Is the CCSD density matrix that of any state? Trans-diazene (HNNH) with its H1–N1–N2–H2 dihedral at 150°, (8e, 8o)

The model geometry is planar C2h, with these bond lengths in Å: N1–N2 1.23; N1–H1, N2–H2 1.04. Angle: H1–N1–N2 107°. Dihedral: H1–N1–N2–H2 180°. From there the two halves turn rigidly about N1–N2, until the dihedral H1–N1–N2–H2 is 150°. H is the Coulomb Hamiltonian of 8 electrons in the 8 natural orbitals of a ¹A CASSCF/cc-pVDZ solution, with 4 inner orbitals (2 a, 2 b) kept full. This finite model is defined by its integrals in double precision, and its lower bounds say nothing about the continuum.

Orbitals (C2 labels; main atomic weights):
1 (a): σ(N1–N2); N 2p 85%
2 (b): mixed; N 2p 58%, H 1s 30%
3 (a): σ(N–H, N–N); N 2p 60%, H 1s 39%
4 (a): π(N1–N2); N 2p 98%
5 (b): π*(N1–N2); N 2p 97%
6 (b): σ*(N–H, N–N); N 2s 34%, H 1s 31%, N 2p 30%
7 (a): σ*(N–H); H 1s 50%, N 2p 36%
8 (b): σ*(N–H, N–N); N 2p 61%, H 1s 32%

The determinant Φ with occupations |22220000⟩ lies at −109.9875 hartree. E is H's lowest singlet eigenvalue, in millihartree (mEh) from there, and −E will be called the correlation energy. Which positivity conditions do the CCSD moments break, and does that take the CCSD energy below E?

Energy bounds are rounded outwards (lower ones down, upper ones up), and the Hartree–Fock, MP2, CCSD and CCSD(T) energies towards E. The bounds' gaps, and the percentages that follow, come from the printed numbers.

⟨H⟩ is linear in the one- and two-electron density matrices (the moments), so its minimum under conditions that every state obeys is a lower bound, here certified in interval arithmetic. The minimizing moments are called the optimum. With annihilators a, occupations n = a†a and their total N, ⟨B†B⟩ ≥ 0 for any linear combination B of monomials aa (D), a†a† (Q) or a†a (G). For aaa (T1) or a†aa (T2), the three-electron terms cancel in ⟨B†B + BB†⟩ ≥ 0. The moments are spin-invariant, and obey the sum rules ⟨X(N − 8)⟩ = ⟨XS_z⟩ = 0 for X = 1 or a†a.

Full CI (900 ¹A functions) gives a state Ψ with the leading weights |22220000⟩ 0.923, |22202000⟩ 0.032, |12211100⟩ 0.0056, |21120011⟩ 0.0044, |22111001⟩ 0.0036, |21120110⟩ 0.0035. Ψ proves E ≤ −137.145 and is numerically exact, so a lower bound's gap to that is its own slack. MP2, CCSD (iterated from the CISD amplitudes) and CCSD(T) are floating-point values for the same H, on the restricted Hartree–Fock solution that Φ relaxes to. Its HOMO–LUMO gap is 0.73 hartree. In mEh from Φ, it lies at −0.043, MP2 at −113.983, CCSD at −136.143 and CCSD(T) at −136.422.

The CCSD moments are symmetrized matrix elements between its left (Λ) and right states. They obey the sum rules and give its energy, but since the two states differ, squares need not be positive. Like the optima, they are uncertified. In this selection, n with no arrow counts both spins, and S is an orbital's spin.
rounded mean of | Ψ | CCSD | DQG+T1+T2 | DQG
n₁ | 1.978 | 1.978 | 1.977 | 1.973
n₂ | 1.977 | 1.977 | 1.976 | 1.973
n₃ | 1.972 | 1.973 | 1.972 | 1.970
n₄ | 1.916 | 1.918 | 1.915 | 1.904
n₅ | 0.085 | 0.083 | 0.085 | 0.097
n₆ | 0.025 | 0.025 | 0.026 | 0.027
n₇ | 0.025 | 0.025 | 0.025 | 0.028
n₈ | 0.022 | 0.022 | 0.023 | 0.027
a†₅↑a†₅↓a₄↓a₄↑ | −0.179 | −0.177 | −0.178 | −0.191
a†₇↑a†₇↓a₃↓a₃↑ | −0.048 | −0.048 | −0.049 | −0.055
a†₆↑a†₆↓a₁↓a₁↑ | −0.046 | −0.045 | −0.046 | −0.057
S₄·S₅ | −0.008 | −0.008 | −0.008 | −0.007
S₂·S₃ | −0.006 | −0.006 | −0.006 | −0.005

An eigenvalue is the least value of a condition's mean square over B with coefficients of norm 1. For the CCSD moments:
condition | eigenvalue | its operator B
D | −0.00015 | 0.79 a₅↓a₅↑ − 0.31 a₆↓a₆↑ − 0.29 a₇↓a₇↑ − 0.27 a₈↓a₈↑ + 0.20 a₆↓a₅↑ + …
Q | −0.00015 | 0.87 a†₄↑a†₄↓ − 0.29 a†₁↑a†₁↓ − 0.24 a†₂↑a†₂↓ − 0.20 a†₃↑a†₃↓ + 0.15 a†₅↑a†₅↓ + …
G | −0.00015 | 0.69 a†₄↑a₅↓ − 0.42 a†₂↑a₇↓ − 0.36 a†₁↑a₆↓ + 0.35 a†₃↑a₈↓ − 0.17 a†₃↑a₆↓ + …
T1 | above −10⁻⁵ | –
T2 | −0.00033 | 0.52 n₅↑a₄↑ + 0.42 n₅↓a₄↑ − 0.25 n₄↓a₄↑ − 0.25 a†₄↓a₅↓a₅↑ + 0.20 a†₆↑a₅↑a₁↑ + …

CCSD violates D, for example on orbitals 4 [π(N1–N2)], 5 [π*(N1–N2)] and 6 [σ*(N–H, N–N)]. Take B₁ = a₄↓a₄↑, B₂ = a₅↓a₅↑ and B₃ = a₆↓a₆↑.
rounded mean of | Ψ | CCSD
B₁†B₁ = n₄↑n₄↓ | 0.949895 | 0.950959
B₂†B₂ = n₅↑n₅↓ | 0.034328 | 0.033226
B₃†B₃ = n₆↑n₆↓ | 0.004067 | 0.003854
B₁†B₂ = a†₄↑a†₄↓a₅↓a₅↑ | −0.178560 | −0.176880
B₁†B₃ = a†₄↑a†₄↓a₆↓a₆↑ | −0.010908 | −0.010848
B₂†B₃ = a†₅↑a†₅↓a₆↓a₆↑ | 0.003161 | 0.003171
For B = 2B₁ + 11B₂ − 3B₃, the last column gives ⟨B†B⟩ = 4×0.950959 + 121×0.033226 + 9×0.003854 − 44×0.176880 + 12×0.010848 − 66×0.003171 = −0.002962, against 0.055501 in Ψ.

CCSD violates Q, for example on orbitals 1 [σ(N1–N2)], 4 [π(N1–N2)] and 5 [π*(N1–N2)]. Take B₁ = a†₅↑a†₅↓, B₂ = a†₄↑a†₄↓ and B₃ = a†₁↑a†₁↓.
rounded mean of | Ψ | CCSD
B₁†B₁ = (1−n₅↑)(1−n₅↓) = 1 − n₅↑ − n₅↓ + n₅↑n₅↓ | 0.949320 | 0.950424
B₂†B₂ = (1−n₄↑)(1−n₄↓) = 1 − n₄↑ − n₄↓ + n₄↑n₄↓ | 0.034154 | 0.033089
B₃†B₃ = (1−n₁↑)(1−n₁↓) = 1 − n₁↑ − n₁↓ + n₁↑n₁↓ | 0.003838 | 0.003603
B₁†B₂ = a₅↓a₅↑a†₄↑a†₄↓ = a†₄↑a†₄↓a₅↓a₅↑ | −0.178560 | −0.176880
B₁†B₃ = a₅↓a₅↑a†₁↑a†₁↓ = a†₁↑a†₁↓a₅↓a₅↑ | −0.010790 | −0.010684
B₂†B₃ = a₄↓a₄↑a†₁↑a†₁↓ = a†₁↑a†₁↓a₄↓a₄↑ | 0.002808 | 0.002834
For B = 2B₁ + 11B₂ − 3B₃, the last column gives ⟨B†B⟩ = 4×0.950424 + 121×0.033089 + 9×0.003603 − 44×0.176880 + 12×0.010684 − 66×0.002834 = −0.003664, against 0.051968 in Ψ.

CCSD violates G, for example on orbitals 2 [mixed], 3 [σ(N–H, N–N)], 4 [π(N1–N2)], 5 [π*(N1–N2)] and 7 [σ*(N–H)]. Take B₁ = a†₅↑a₂↓, B₂ = a†₃↑a₇↓ and B₃ = a†₄↑a₇↓.
rounded mean of | Ψ | CCSD
B₁†B₁ = n₂↓(1−n₅↑) = n₂↓ − n₂↓n₅↑ | 0.947687 | 0.948356
B₂†B₂ = (1−n₃↑)n₇↓ = n₇↓ − n₃↑n₇↓ | 0.004716 | 0.004536
B₃†B₃ = (1−n₄↑)n₇↓ = n₇↓ − n₄↑n₇↓ | 0.001706 | 0.001097
B₁†B₂ = a†₂↓a₅↑a†₃↑a₇↓ = a†₂↓a†₃↑a₇↓a₅↑ | −0.004904 | −0.004921
B₁†B₃ = a†₂↓a₅↑a†₄↑a₇↓ = a†₂↓a†₄↑a₇↓a₅↑ | 0.032269 | 0.031489
B₂†B₃ = −n₇↓a†₄↑a₃↑ | −0.000659 | −0.000679
For B = B₁ − 3B₂ − 30B₃, the last column gives ⟨B†B⟩ = 0.948356 + 9×0.004536 + 900×0.001097 + 6×0.004921 − 60×0.031489 − 180×0.000679 = −0.005554, against 0.500195 in Ψ.

The lower bounds L are:
conditions | L | gap over −E | seconds
DQ | −1050.424 | 666% | 0.3
DQG | −148.938 | 8.6% | 0.5
DQG+T1 | −140.696 | 2.6% | 1.0
DQG+T1+T2 | −137.624 | 0.35% | 7.2
Each comes with an identity ⟨H⟩ − L = a sum of squares, which holds for any moments that obey the sum rules. Split by condition, the certificates found give, in mEh:
certificate | moments | D | Q | G | T1 | T2 | rounding | ⟨H⟩ − L
DQ | Ψ | 497.496 | 415.781 | – | – | – | 0.002 | 913.279
DQ | CCSD | 498.893 | 415.388 | – | – | – | 0.000 | 914.281
DQG | Ψ | 1.526 | 0.769 | 9.497 | – | – | 0.001 | 11.793
DQG | CCSD | 1.465 | 0.737 | 10.593 | – | – | 0.000 | 12.795
DQG+T1 | Ψ | 0.061 | 0.084 | 2.023 | 1.382 | – | 0.001 | 3.551
DQG+T1 | CCSD | 0.006 | 0.012 | 3.169 | 1.365 | – | 0.001 | 4.553
DQG+T1+T2 | Ψ | 0.005 | 0.003 | 0.232 | 0.008 | 0.232 | −0.001 | 0.479
DQG+T1+T2 | CCSD | −0.001 | 0.000 | 0.807 | 0.009 | 0.667 | −0.001 | 1.481

CCSD is at least 1.002 mEh above E (about 0.73% of −E), although no state has its moments. CCSD(T) is at least 0.723 mEh above E (about 0.53% of −E). MP2 is at least 23.162 mEh above E (about 17% of −E).